Lattice gas on the square-kagome lattice, with a hard core, V₂, V₃, V₅, ε_A and ε_B

The infinite square-kagome lattice has sites (−1,−1), (1,−1), (−1,1), (1,1) of type A and (3,0), (0,3) of type B, repeated with periods (6,0) and (0,6), with metric R² = x² + y². Each site has an occupation n = 0 or 1, and H = Σ V nᵢnⱼ, counting each pair once, with couplings labelled by symmetry class. No two particles may form a pair of class 1. A particle also costs ε_A on type A and ε_B on type B.

class | R² | example | pairs per site
1 | 4 | (−1,1) to (1,1), A–A | 2/3
2 | 5 | (1,1) to (3,0), A–B | 4/3
3 | 8 | (−1,−1) to (1,1), A–A | 1/3
5 | 17 | (1,1) to (−3,0), A–B | 4/3

Bound the least energy per site E₀ at each density θ from 0 to close packing, for (V₂, V₃, V₅, ε_A, ε_B) = (8, 4, 1, 4, 0), (10, 1, 1, 0, 7), (12, 12, 11, 0, 2) and (12, 8, 2, 0, 5).

With spatial averages θ = ⟨n⟩ and P = ⟨nᵢnⱼ⟩, the energy per site is E = (4/3)V₂P₂ + (1/3)V₃P₃ + (4/3)V₅P₅ + (2/3)ε_A θ_A + (1/3)ε_B θ_B. An inequality that holds in every state of a small cluster can be averaged over all the cluster's symmetry images. That makes it a linear constraint on these moments in any configuration, periodic or not. Below, a, b, c, … are the values on a cluster's sites, in order, and brackets give the classes of their pairs. Coexisting domains of two structures attain the chord between their points (θ, E). Kanamori's method proves a chord to be E₀ by writing E minus the chord as a sum of nonnegative terms. Overall θ = (2θ_A + θ_B)/3.

For (8, 4, 1, 4, 0), E = (8/3)θ_A + (32/3)P₂ + (4/3)P₃ + (4/3)P₅. A search of periodic cells suggests these structures, with moments (θ_A, θ_B, P₂, P₃, P₅):
I: the empty lattice; (0, 0, 0, 0, 0); θ = 0, E = 0
II: vacancies on type A and particles on type B; (0, 1, 0, 0, 0); θ = 1/3, E = 0
III: particles only where x − y ≡ 3, 4 mod 6 (6-site cell); (1/4, 1, 1/4, 0, 1/4); θ = 1/2, E = 11/3
IV: vacancies only where x + y ≡ 1, 2 mod 3 (6-site cell); (1/2, 1, 1/2, 1/2, 1/2); θ = 2/3, E = 8

Chord I–II is exact, as E = (8/3)θ_A + (32/3)P₂ + (4/3)P₃ + (4/3)P₅ ≥ 0.
On the pair a (−3,0), b (1,1) [types BA; in class 5], L₁ = ⟨(1−a)(1−b)⟩ = 1 − θ_A − θ_B + P₅ ≥ 0.
On the triangle a (1,−1), b (3,0), c (1,1) [types ABA; ac excluded; ab, bc in class 2], the integer N = a+b+c has ⟨N⟩ = 2θ_A + θ_B and ⟨N²⟩ = 2θ_A + θ_B + 4P₂, so (N−1)(N−2) ≥ 0 gives L₂ = 1 − 2θ_A − θ_B + 2P₂ ≥ 0.
Chord II–III is exact, as E − (22θ − 22/3) = (4/3)L₁ + (16/3)L₂ + (2/3)(1 − θ_B) + (4/3)P₃ ≥ 0.
On the square a (−1,−1), b (1,−1), c (−1,1), d (1,1) [types AAAA; ab, ac, bd, cd excluded; ad, bc in 3], N = a+b+c+d has ⟨N⟩ = 4θ_A and ⟨N²⟩ = 4θ_A + 4P₃, so (N−1)(N−2) ≥ 0 gives L₃ = 1 − 4θ_A + 2P₃ ≥ 0.
Chord III–IV is exact, as E − (26θ − 28/3) = (4/3)L₁ + (16/3)L₂ + (2/3)L₃ + 2(1 − θ_B) ≥ 0.
On (−1,−1), (1,1) [types AA; in class 3], L₄ = ⟨a(1−b)⟩ = θ_A − P₃ ≥ 0.
Also 2/3 − θ = (1/3)L₃ + (2/3)L₄ + (1/3)(1 − θ_B), so IV is close-packed.

So at chemical potential μ the ground state has θ = 1/3 for 0 < μ < 22 and θ = 1/2 for 22 < μ < 26. A linear program at fixed θ also bounds E₀, starting from the range that the one-site moments leave each term alone (Fréchet's inequalities). The table gives its bound at the θ of II, III and IV as larger clusters are admitted, and the worst gap there, relative to |E| = 8 of IV.

θ | 1/3 | 1/2 | 2/3 | gap
each term alone (Fréchet) | 0 | 4/3 | 4 | 50%
plus L on ≤ 3 sites | 0 | 11/3 | 22/3 | 8.3%
plus L on ≤ 4 sites | 0 | 11/3 | 8 | 0

For (10, 1, 1, 0, 7), E = (7/3)θ_B + (40/3)P₂ + (1/3)P₃ + (4/3)P₅. The candidates are:
I: θ = 0, E = 0
V: particles only where x − y ≡ 2 mod 3 (6-site cell); (1/4, 0, 0, 0, 0); θ = 1/6, E = 0
VI: particles only where x − y ≡ 1, 2 mod 3 (6-site cell); (1/2, 0, 0, 1/2, 0); θ = 1/3, E = 1/6
IV: θ = 2/3, E = 59/6

Chord I–V is exact, as E = (7/3)θ_B + (40/3)P₂ + (1/3)P₃ + (4/3)P₅ ≥ 0.
Chord V–VI is exact, as E − (θ − 1/6) = (1/6)L₃ + 2θ_B + (40/3)P₂ + (4/3)P₅ ≥ 0.
On (1,−1), (−3,0), (1,1) [types ABA; ac excluded; ab, bc in 5], (a+b+c−1)(a+b+c−2) ≥ 0 gives L₅ = 1 − 2θ_A − θ_B + 2P₅ ≥ 0.
Chord VI–IV is exact, as E − (29θ − 19/2) = (20/3)L₂ + (13/6)L₃ + 4L₄ + (2/3)L₅ ≥ 0.
So θ = 1/6 for 0 < μ < 1 and θ = 1/3 for 1 < μ < 29. At θ = 2/3 the linear program's bound, with Fréchet's inequalities always kept, drops from 59/6 to 26/3 without L₃. No other single L matters there.

For (12, 12, 11, 0, 2), E = (2/3)θ_B + 16P₂ + 4P₃ + (44/3)P₅. The candidates are:
I: θ = 0, E = 0
V: θ = 1/6, E = 0
II: θ = 1/3, E = 2/3
III: θ = 1/2, E = 25/3
IV: θ = 2/3, E = 18

Chord I–V is exact, as E = (2/3)θ_B + 16P₂ + 4P₃ + (44/3)P₅ ≥ 0.
On a (−1,−1), b (1,−1), c (3,0), d (−1,1), e (1,1) [types AABAA; ab, ad, be, de excluded; bc, ce in 2; ae, bd in 3; ac, cd in 5], N = a+b+c+d+e has ⟨N⟩ = 4θ_A + θ_B and ⟨N²⟩ = 4θ_A + θ_B + 4P₂ + 4P₃ + 4P₅, so (N−1)(N−2) ≥ 0 gives L₆ = 1 − 4θ_A − θ_B + 2P₂ + 2P₃ + 2P₅ ≥ 0.
Chord V–II is exact, as E − (4θ − 2/3) = (2/3)L₆ + (44/3)P₂ + (8/3)P₃ + (40/3)P₅ ≥ 0.
Chord II–III is exact, as E − (46θ − 44/3) = (22/3)L₂ + (20/3)L₅ + (2/3)L₆ + (8/3)P₃ ≥ 0.
Chord III–IV is exact, as E − (58θ − 62/3) = 8L₂ + 2L₃ + (22/3)L₅ + (10/3)(1 − θ_B) ≥ 0.
So θ = 1/6 for 0 < μ < 4, θ = 1/3 for 4 < μ < 46 and θ = 1/2 for 46 < μ < 58. At θ = 2/3 the linear program's bound drops from 18 to 16 without L₃. No other single L matters there.

For (12, 8, 2, 0, 5), E = (5/3)θ_B + 16P₂ + (8/3)P₃ + (8/3)P₅. The candidates are:
I: θ = 0, E = 0
V: θ = 1/6, E = 0
VI: θ = 1/3, E = 4/3
III: θ = 1/2, E = 19/3
IV: θ = 2/3, E = 37/3

Chord I–V is exact, as E = (5/3)θ_B + 16P₂ + (8/3)P₃ + (8/3)P₅ ≥ 0.
Chord V–VI is exact, as E − (8θ − 4/3) = (1/3)L₃ + L₆ + 14P₂ + (2/3)P₅ ≥ 0.
Chord VI–III is exact, as E − (30θ − 26/3) = 7L₂ + (1/3)L₃ + (1/3)L₅ + L₆ ≥ 0.
Chord III–IV is exact, as E − (36θ − 35/3) = 8L₂ + (4/3)L₃ + (4/3)L₅ + (1 − θ_B) ≥ 0.
So θ = 1/6 for 0 < μ < 8, θ = 1/3 for 8 < μ < 30 and θ = 1/2 for 30 < μ < 36. At θ = 2/3 the linear program's bound drops from 37/3 to 11 without L₃. No other single L matters there.

The searches whose results were kept took under 0.01 s, with candidate clusters and inequalities already listed.